Zero-point energy of ²³Na¹⁰⁷Ag from local energies

The ¹Σ⁺ state of ²³Na¹⁰⁷Ag, not rotating, is modelled in cm⁻¹ on the whole line by

H = −0.8211 d²/dx² + V, V = 12080y² − 200y³ + 2200y⁴, y = 1 − e⁻ˣ < 1.

Here x = 0.96(r − 2.667) for a bond length r in Å, and the reduced mass 18.921 u gives the kinetic coefficient K = 0.8211. V was fitted to CCSD(T)/def2-TZVPP energies from 2.33 to 3.18 Å (rms error 0.8 cm⁻¹ about its unrounded minimum) and made to keep a single well outside that range; the rounded numbers define H.

Enclose the lowest eigenvalue E₀, and test the spectroscopic formulas for ²³Na¹⁰⁷Ag against it. All claims are about this model, not about experiment.

Bounds, including any figure marked "at least", are rounded outwards (lower ones down, upper ones up). Slacks and percentages come from the printed numbers.

Expanding, V = 12080(x² − 1.017x³ + 0.7903x⁴ + …). Perturbation theory then gives levels Y₀₀ + ωₑ(v + ½) − ωₑxₑ(v + ½)², with ωₑ = 2√(0.8211·12080) = 199.187229, ωₑxₑ = 0.617606 and Dunham's constant Y₀₀ = 0.057727.

A Morse curve D(y − η)² has levels (2v + 1)√(KD)(1 − η) − K(v + ½)². With D = 12093 and η = 3.3×10⁻⁵, V minus that curve is about −1.317×10⁻⁵ + 0.7981y − 13y² − 200y³ + 2200y⁴, which is at least −0.036 (lowest at y = −0.044). So

E₀ ≥ √(0.8211·12093)·0.999967 − 0.8211/4 − 0.036 ≥ 99.402.

For A = d/dx + W(y), H = K A†A + U with U = V − KW² + K(1 − y)dW/dy, so E₀ ≥ min U. A linear W repeats the Morse comparison. A term wy² in W would cancel the −200y³ at w ≈ −1.00, and keeps U bounded below for |w| < √(2200/0.8211) = 51.8. Take

W = −0.5082 + 121.4y − y²,
U ≈ 99.4695 − 0.007423y − 20.53y² − 0.6369y³ + 2199y⁴.

U has minima 99.4223 at y = −0.068 and 99.4208 at y = 0.069, so E₀ ≥ 99.420. That removes 19% of the Morse bound's slack. It is still 0.076 under the best upper bound below, 99.49631203. In an uncertified grid solution the discarded K⟨A†A⟩ accounts for 0.00014 cm⁻¹, and the rest is the mean of U above the bound.

From above, take φ = exp(−121.09x − 121.6e⁻ˣ). Integrating by parts, 243.2⟨yⁿ⁺¹⟩ = (1.02 − n)⟨yⁿ⟩ + n⟨yⁿ⁻¹⟩, so ⟨y⟩ = 0.004194, ⟨y²⟩ = 0.00411218701, ⟨y³⟩ = 1.7920×10⁻⁵ and ⟨y⁴⟩ = 5.058009×10⁻⁵. The kinetic energy is 0.8211·121.09/2, and

E₀ ≤ ⟨H⟩ ≈ 49.7134995 + 49.6752191 − 0.0035841 + 0.1112762, at most 99.496411.

The local energy Hφ/φ ≈ 99.6322 + 1.997y − 61.24y² − 200y³ + 2200y⁴ has variance σ² = 0.067228. Also V ≥ 12100y² − 0.2, which puts E₁ above 296.9. Temple's inequality, E₀ ≥ ⟨H⟩ − σ²/(E₁ − ⟨H⟩), then lowers ⟨H⟩ by 0.067228/(296.9 − 99.496411) ≈ 0.0003406, to E₀ ≥ 99.496070.

Now multiply φ by a polynomial F(y). Any positive ψ gives Barta's bound E₀ ≥ min Hψ/ψ, which is the factorization with W = −ψ′/ψ; a linear program chooses F for it. Temple's bound uses the F of lowest energy (Ritz's). Each slack is the distance below 99.49631203, relative to the anharmonic shift |E₀ − ωₑ/2| = 0.0973.

degree ≤ | Barta | slack | Temple | slack | Ritz (upper) | time
0 | 98.992 | 518% | 99.496070 | 0.25% | 99.496411 | 200 ms
2 | 99.393 | 106% | 99.49606 | 0.26% | 99.496397 | 400 ms
4 | 99.426 | 72% | 99.4963096 | 0.0025% | 99.49631261 | 500 ms
6 | 99.4941 | 2.3% | 99.49631202 | 1.0×10⁻⁵% | 99.49631203 | 700 ms
8 | 99.496232 | 0.082% | 99.49631202 | 1.0×10⁻⁵% | 99.49631203 | 1.3 s

Barta's certificate for degree ≤ 4 is F = 1 − 0.0015y + 0.11y² + 0.425y³ + 0.13y⁴. Its local energy dips to 99.4266 at y = −0.060 and 99.4265 at y = 0.058, while φ has an rms width of 0.064 in y. Sturm's theorem shows that neither F nor (H − 99.426)(Fφ)/φ has a root with y ≤ 1.

Barta's bound passes Temple's for φ alone at degree 8. For ²³Na¹⁰⁷Ag the best enclosure is 99.49631202 ≤ E₀ ≤ 99.49631203 cm⁻¹. Hence ωₑ/2 = 99.5936 is too high by at least 0.097, ωₑ/2 − ωₑxₑ/4 = 99.4392 is too low by at least 0.057 and ωₑ/2 − ωₑxₑ/4 + Y₀₀ = 99.496940 is too high by at least 0.00062.

Gaps and ratios use the printed bounds unless stated. Intermediate decimals and uncertified values are each rounded from full precision, but the tested formulas use the printed constants. The final lower bound is the table's at degree 6, and the worked certificates are lower rungs.